A bulk donor with spin–orbit coupling along one axis, in a Zeeman field

In effective atomic units, H = ½p² + σ_yp_z − 0.2σ_z − 1/r, with Pauli matrices σ. Enclose E, the lowest level with L_z = m = 1 and odd parity under z → −z combined with σ_z, in the 3D continuum.

Bounds, including intermediate ones, are rounded outwards (lower ones down, upper ones up). Gaps and percentages come from the printed numbers.

Without the attraction, H₀ has the lowest band ½p² − √(p_z² + 0.2²). At its minimum the spin makes an angle with the field whose cosine is 0.2, and the energy is E₀ = −1²/2 − 0.2²/2 = −0.52.

Absorbing the coupling into a matrix gauge field costs at most 1/2, so the diamagnetic inequality at m = 1 gives E ≥ −0.125 − 0.5 − 0.2 = −0.825. Giving 0.165p² to the attraction puts its lowest level in this sector, n = 2, at −0.125/0.33. Then the band of H₀ − 0.165p² starts at −1²/1.34 − 0.67·0.2²/2 ≥ −0.7597. Together, E ≥ −1.1385. From above, the trial function r e^(−λr) with nℓ, spin = 2p, ↓ has ⟨H⟩ = 0.5λ² − 0.5λ + 0.2, and λ = 0.5 gives E ≤ 0.075.

To prove E ≥ ε, show that H − ε has no negative eigenvalue. For a share t of the kinetic energy, write H − ε = [t(p² + λ²)/2 − 1/r] + W. The bracket is diagonal in the Sturmians, which are Coulomb functions with the common exponent λ and ⟨1/r⟩ = 1. Its entries are tλn − 1, with n = radial nodes + ℓ + 1, so only the first few are negative. If W ≥ 0, then W ≥ WP(PWP)⁻¹PW for any projector P (Aronszajn), and with P on a few Sturmians that leaves a finite matrix. For one function φ, with w = ⟨s, Wφ⟩ on each Sturmian s, the determinant changes sign, so that one negative eigenvalue is lifted, if ⟨φ, Wφ⟩ + Σw²/(tλn − 1) < 0. Sturmians left out of a table have w = 0.

Take t = 0.28, λ = 1.3 and ε = −0.95. Then the band of H₀ − 0.14p² starts at −1²/1.44 − 0.72·0.2²/2 ≥ −0.70885. That is at least ε + tλ²/2 = −0.7134, so W ≥ 0. For the single Sturmian φ with nℓ, spin = 2p, ↓,
  Wφ = [1.872/r + 0.105 + σ_yp_z − 0.2σ_z]φ.
The table has each operator's element between s and φ at λ = 1. By scaling, w is their sum with the weights 0.105/1.3 ≈ 0.080769, 1 and −0.2/1.3 ≈ −0.15385, plus 1.872 for s = φ.
s (nℓ, spin) | overlap | σ_yp_z | σ_z | w | tλn − 1 | w²/(tλn − 1)
2p, ↓ | 2 | 0 | −2 | 2.341 | −0.272 | −20.15
3p, ↓ | −1 | 0 | 1 | −0.2346 | 0.092 | 0.5982
3d, ↑ | 0 | 1 | 0 | 1.000 | 0.092 | 10.87
The last column and ⟨φ, Wφ⟩ = 2.341 add up to −6.3 < 0. That lifts the bracket's only negative entry, so E ≥ −0.95.

Now P takes all Sturmians with n ≤ N. The upper bound is Rayleigh–Ritz's in the same shells, with its own λ, and both are checked in interval arithmetic.
N | functions | λ | t | lower | upper | gap/binding | seconds, given λ
2 | 1 | 1.4 | 0.26 | −0.95 | 0.08 | 8.3 | 0.01
3 | 3 | 1.3 | 0.22 | −0.85 | −0.37 | 3.9 | 0.009
4 | 6 | 1.3 | 0.18 | −0.78 | −0.49 | 2.3 | 0.01
6 | 15 | 1.3 | 0.134 | −0.710 | −0.599 | 0.89 | 0.01
8 | 28 | 1 | 0.144 | −0.674 | −0.629 | 0.36 | 0.01
11 | 55 | 1.2 | 0.103 | −0.6502 | −0.6421 | 0.065 | 0.02
15 | 105 | 1.2 | 0.099 | −0.64480 | −0.64432 | 0.0039 | 0.02
21 | 210 | 1.2 | 0.099 | −0.6445060 | −0.6445015 | 3.6e-5 | 0.04
29 | 406 | 1.2 | 0.099 | −0.6445036106 | −0.6445036044 | 5.0e-8 | 0.2
The binding energy obeys 0.1245036044 ≤ E₀ − E ≤ 0.1245036106, and relative gaps use its lower end. The earlier lower bounds fall short of the best upper one by 145% (diamagnetic inequality), 397% (shared kinetic energy) and 245% (one-function projection).

Perturbation theory from −1/8 adds 0.2 at first order, and −0.5 (ℓ = 2) at second order. Its total, −0.425, is above the best upper bound by 176% of the binding energy.

Keeping only the lowest angular momenta, at N = 21 and the same λ, with t searched afresh:
max ℓ | its weight in ψ at N = 29 (uncertified) | lower | upper
1 | 0.0533 | −0.95 | 0.08
2 | 0.2114 | −0.85 | −0.37
3 | 0.1638 | −0.79 | −0.50
4 | 0.2228 | −0.742 | −0.570
5 | 0.1132 | −0.707 | −0.604

The best Ritz function's moments (uncertified), with the first trial's in brackets, are ⟨1/r⟩ ≈ 0.245 (0.250), ⟨r⟩ ≈ 5.05 (5.00), ⟨σ_yp_z⟩ ≈ −0.963 (0) and ⟨σ_z⟩ ≈ 0.202 (−1.00).

Other levels, bounded the same way:
sector | level | lower | upper | level − E ≥ | ≤
m = 0, even parity | 1 | −1.07232 | −1.07231 | −0.42782 | −0.42780
m = 0, odd parity | 1 | −0.97394 | −0.97393 | −0.32944 | −0.32942
m = 1, even parity | 1 | −0.64806 | −0.64805 | −0.00356 | −0.00354

Varying the Zeeman field:
Zeeman field | E₀ | binding at least | at most
0 | −0.5 | 0.12499 | 0.12501
0.1 | −0.505 | 0.12449 | 0.12450
0.2 | −0.52 | 0.12450 | 0.12451
0.4 | −0.58 | 0.12575 | 0.12576
0.8 | −0.82 | 0.12649 | 0.12651
So the binding energy isn't monotonic in it.